Ground-state bootstrap of three planar rotors with antiferromagnetic coupling

The angles φⱼ have period 2π, and nⱼ = −i ∂/∂φⱼ has no cut-off. H = 0.5n₁² + n₂² + n₃² + V, with
  V = 0.5 cos(φ₁ − φ₃) + 0.5 cos(φ₁ − φ₂) + 0.5 cos(φ₂ − φ₃) + cos 3φ₁ + cos 3φ₂ + cos 3φ₃.
Bound the ground energy E₀ on both sides.

Bounds are rounded outwards (lower ones down, upper ones up). Gaps and growth factors come from the printed numbers.

The ground state is invariant under (φ₁, φ₂, φ₃) → (−φ₁, −φ₂, −φ₃) and (φ₂, φ₃) → (φ₃, φ₂). For an angle θ, write i[H, θ] = 2κm with [θ, m] = i, and V′ = i[m, V]. The stationarity of m sin tθ is the recursion 2κt⟨m cos tθ m⟩ = ⟨V′ sin tθ⟩ − ½κt³⟨cos tθ⟩. For instance, at t = 1:
  θ = 3φ₁: κ = 4.5, m = (1/3)n₁, V′ = (−sin(φ₁ − φ₃) − sin(φ₁ − φ₂) − 6 sin 3φ₁)/6
    ⟨m cos θ m⟩ = (−6 − 27⟨cos 3φ₁⟩ − ⟨cos(2φ₁ + φ₂)⟩ − ⟨cos(2φ₁ + φ₃)⟩ + ⟨cos(4φ₁ − φ₃)⟩ + ⟨cos(4φ₁ − φ₂)⟩ + 6⟨cos 6φ₁⟩)/108
  θ = φ₁ − φ₃: κ = 1.5, m = (n₁ − 2n₃)/3, V′ = (−3 sin(φ₁ − φ₃) − sin(φ₁ − φ₂) − 2 sin(φ₂ − φ₃) − 6 sin 3φ₁ + 12 sin 3φ₃)/6
    ⟨m cos θ m⟩ = (−3 − 9⟨cos(φ₁ − φ₃)⟩ − 2⟨cos(φ₁ − φ₂)⟩ − ⟨cos(φ₂ − φ₃)⟩ − 6⟨cos(2φ₁ + φ₃)⟩ − 12⟨cos(φ₁ + 2φ₃)⟩ + 3⟨cos(2φ₁ − 2φ₃)⟩ + ⟨cos(2φ₁ − φ₂ − φ₃)⟩ + 2⟨cos(φ₁ + φ₂ − 2φ₃)⟩ + 6⟨cos(4φ₁ − φ₃)⟩ + 12⟨cos(φ₁ − 4φ₃)⟩)/36

For a real periodic F, H is the local energy ε = (H exp F)/exp F plus a positive form in the operators ∂ⱼ − ∂ⱼF. Take
  F = −0.21 cos(φ₁ − φ₃) − 0.21 cos(φ₁ − φ₂) − 0.19 cos(φ₂ − φ₃) − 0.18 cos 3φ₁ − 0.1 cos 3φ₂ − 0.1 cos 3φ₃
  ∂₁F = 0.21 sin(φ₁ − φ₃) + 0.21 sin(φ₁ − φ₂) + 0.54 sin 3φ₁
  ∂₂F = −0.21 sin(φ₁ − φ₂) + 0.19 sin(φ₂ − φ₃) + 0.3 sin 3φ₂
  ∂₃F = −0.21 sin(φ₁ − φ₃) − 0.19 sin(φ₂ − φ₃) + 0.3 sin 3φ₃
  ε = −0.26515 + 0.1451 cos(φ₁ − φ₃) + 0.1451 cos(φ₁ − φ₂) + 0.09795 cos(φ₂ − φ₃) + 0.19 cos 3φ₁ − 0.0567 cos(2φ₁ + φ₂) − 0.0567 cos(2φ₁ + φ₃) − 0.063 cos(φ₁ + 2φ₂) − 0.063 cos(φ₁ + 2φ₃) + 0.1 cos 3φ₂ − 0.057 cos(2φ₂ + φ₃) − 0.057 cos(φ₂ + 2φ₃) + 0.1 cos 3φ₃ + 0.033075 cos(2φ₁ − 2φ₃) + 0.02205 cos(2φ₁ − φ₂ − φ₃) + 0.033075 cos(2φ₁ − 2φ₂) + 0.0399 cos(φ₁ + φ₂ − 2φ₃) + 0.0399 cos(φ₁ − 2φ₂ + φ₃) + 0.0361 cos(2φ₂ − 2φ₃) + 0.0567 cos(4φ₁ − φ₃) + 0.0567 cos(4φ₁ − φ₂) + 0.063 cos(φ₁ − 4φ₃) + 0.063 cos(φ₁ − 4φ₂) + 0.057 cos(4φ₂ − φ₃) + 0.057 cos(φ₂ − 4φ₃) + 0.0729 cos 6φ₁ + 0.045 cos 6φ₂ + 0.045 cos 6φ₃
A sum of squares proves ε ≥ −0.85, so E₀ ≥ −0.85.

At level L, an operator O combines products of up to L of V's exponentials, and of up to L − 1 with one nⱼ. Every state has ⟨O†O⟩ ≥ 0, and the ground state is stationary and has ⟨O†[H, O]⟩ ≥ 0 too. The least and greatest ⟨H⟩ that they allow bound E₀, by exactly checked semidefinite duals. The gap is from the lower bound to the best trial energy, relative to the energy gained from V, −E₀ ≈ 0.391.

L | operators | lower, from ⟨O†O⟩ alone | lower | upper | gap | seconds
1 | 16 | −0.900 | −0.553 | none | 0.41 | 0.2
2 | 118 | −0.403 | −0.3926 | 3.157 | 0.0038 | 32

Trial states give E₀ ≤ −0.219 (a product state) and E₀ ≤ −0.3911 (all |nⱼ| ≤ 9). With constraints left out at level 2:

restriction | lower | distance from the best trial energy grows by
only multiples of one term's angle | −0.417 | ×17
no new operator uses 3φ₁ | −0.408 | ×11
no new operator uses 3φ₂ or 3φ₃ | −0.426 | ×23

The constraints bound other means too. The last two columns are uncertified.

mean of | certified at level 2, with ⟨H⟩ ≤ the trial energy | an optimum of ⟨O†O⟩ ≥ 0 at level 1 | product state
cos(φ₁ − φ₂) | [−0.243, −0.206] | −0.40 | 0 within 10⁻⁴
cos(φ₂ − φ₃) | [−0.174, −0.122] | −0.24 | 0 within 10⁻⁴
cos 3φ₁ | [−0.230, −0.210] | −0.38 | −0.21
cos 3φ₂ | [−0.1176, −0.1100] | −0.27 | −0.11

Second-order perturbation theory gives −0.4514, which is provably too low.